Zero-range trimers of two identical ⁸⁸Sr bosons and one ⁶Li atom

Two identical ⁸⁸Sr bosons and one ⁶Li atom are at rest in the continuum, with orbital angular momentum L = 0. Units are such that ħ²/2m = 3/44 and 1. The ⁸⁸Sr–⁶Li pairs alone have zero-range s-wave forces, which act only while the third particle's wave number q is below Λ = 1. The scattering length is a = −30, −200, −1000, ∞, 5000, 300 or 10. Enclose the trimers' energies E = −B.

Bounds and ranges are rounded outwards (lower ends down, upper ends up), with λ rounded up. Percentage excesses and successive ratios come from the printed bounds.

Counting levels. Below the dimer threshold, the number of levels under −B equals the number of eigenvalues above 1 of the Skorniakov–Ter-Martirosian kernel K(q, q′) on 0 < q < Λ (Birman–Schwinger). With k = ħ²/2m, a pair ij and its spectator l have kinetic energy κp² + νq², where κ = kᵢ + kⱼ and ν = kₗ + kᵢkⱼ/κ, and d(q) is the pair's inverse scattering amplitude. Passing a particle k from a pair κ to a pair κ′ contributes w/(π sin φ) times the Legendre function Q₀(z) = artanh(1/z), where sin φ = k/√(κκ′) and w counts the exchanges:
⁸⁸Sr–⁶Li has κ = 47/44 and ν ≈ 0.1320, so d(q) = √(0.1236q² + (44/47)B) − 1/a;
w = 1 and sin φ ≈ 0.9362 give K ≈ 0.3400 Q₀[((47/44)q² + (47/44)q′² + B)/(2qq′)]/√(d(q) d(q′)).
These decimals are rounded, and everything is calculated from the unrounded κ, ν and sin φ.

Scale invariance. At B = 1/a = 0 and without the cut-off, K multiplies q^(is − 1/2) by 2w sinh(φs)/[s sin 2φ cosh(πs/2)]. At s = 0 and φ ≈ 1.2116 this becomes 2wφ/sin 2φ, which is at most λ = 3.682. It falls to 1 at s₀ ∈ [1.64309, 1.64310], so when every a is infinite there is an Efimov tower, with energy ratios tending to exp(2π/s₀) ≈ 45.79. Since Q₀ is positive and falls as B grows, Schur's test rules out levels below −B if d(q) ≥ λq√(ν/κ) for all q < Λ. Take a = 10, where the threshold is at B ≈ 0.01068. The worst q is Λ, so B ≤ κ(λΛ√(ν/κ) + 1/a)² − νΛ² ≤ 1.95.

Sharper tests. A trace of K² or K⁴ below 1 also excludes levels. For two-sided bounds, K is interpolated at n Gauss points on each of about 7 panels (more at shallower depths). Analyticity bounds the error in the Hilbert–Schmidt norm by a δ ∝ 3⁻ⁿ, and no eigenvalue moves by more. For the lowest level:
test | B ≥ | B ≤ | its excess over the best lower bound | time
Schur's test | – | 1.95 | 2026% | <0.01 s
tr K² < 1 | – | 0.093569 | 2.0% | 0.04 s
tr K⁴ < 1 | – | 0.091765 | 0.030% | 0.04 s
n = 7, δ ≈ 0.052 | 0.083 | 0.11 | 20% | 0.05 s
n = 10, δ ≈ 0.0019 | 0.09139 | 0.09209 | 0.38% | 0.08 s
n = 14, δ ≈ 2.4×10⁻⁵ | 0.0917333 | 0.0917419 | 0.0048% | 0.07 s
n = 19, δ ≈ 9.8×10⁻⁸ | 0.09173751 | 0.09173763 | 0.00013% | 0.1 s
At that level K's largest eigenvalues in size are about 1.000, 0.161, 0.036, 0.010 and 0.003; all but the 1 are slack in the traces. As the depth below threshold shrinks, the three highest eigenvalues rise (uncertified; the trace runs over all, unrounded):
depth | first | second | third | tr K²
8 | 0.00927 | 1.7×10⁻⁵ | 4.6×10⁻⁸ | 8.597×10⁻⁵
0.8 | 0.1571 | 0.00611 | 0.00036 | 0.02472
0.08 | 1.008 | 0.1631 | 0.0371 | 1.044
0.008 | 2.773 | 0.7903 | 0.2705 | 8.402
0.0008 | 5.205 | 1.680 | 0.6281 | 30.39
8×10⁻⁶ | 9.045 | 2.588 | 0.9797 | 89.67

The spectrum, with n = 19 (14 for the last column) and up to five levels. Depths are measured from the threshold.
a | threshold B | depths of the levels | any other is shallower than
−30 | 0 | [0.03379, 0.03380] | 1×10⁻¹²
−200 | 0 | [0.04414, 0.04415]; [0.0005804, 0.0005805] | 1×10⁻¹²
−1000 | 0 | [0.04568, 0.04569]; [0.0008041, 0.0008043]; [1.043×10⁻⁵, 1.044×10⁻⁵] | 1×10⁻¹²
∞ | 0 | [0.046077, 0.046078]; [0.00086442, 0.00086445]; [1.8819×10⁻⁵, 1.8820×10⁻⁵]; [4.1098×10⁻⁷, 4.1102×10⁻⁷]; [8.9758×10⁻⁹, 8.9769×10⁻⁹] | –
5000 | 4.273×10⁻⁸ | [0.04615, 0.04616]; [0.0008766, 0.0008767]; [2.067×10⁻⁵, 2.068×10⁻⁵]; [6.820×10⁻⁷, 6.822×10⁻⁷]; [4.361×10⁻⁸, 4.362×10⁻⁸] | –
300 | 1.187×10⁻⁵ | [0.04737, 0.04738]; [0.001065, 0.001066]; [4.806×10⁻⁵, 4.807×10⁻⁵]; [3.302×10⁻⁶, 3.303×10⁻⁶] | 1×10⁻⁹
10 | 0.01068 | [0.08105, 0.08106]; [0.004631, 0.004632]; [3.206×10⁻⁶, 3.208×10⁻⁶] | 1×10⁻⁶
At a = ∞ successive ratios lie in [53.30, 53.31], [45.93, 45.94], [45.78, 45.80] and [45.78, 45.80], against the limit of about 45.79. At a = −30, −200 and −1000 the trimer is Borromean, as no pair binds.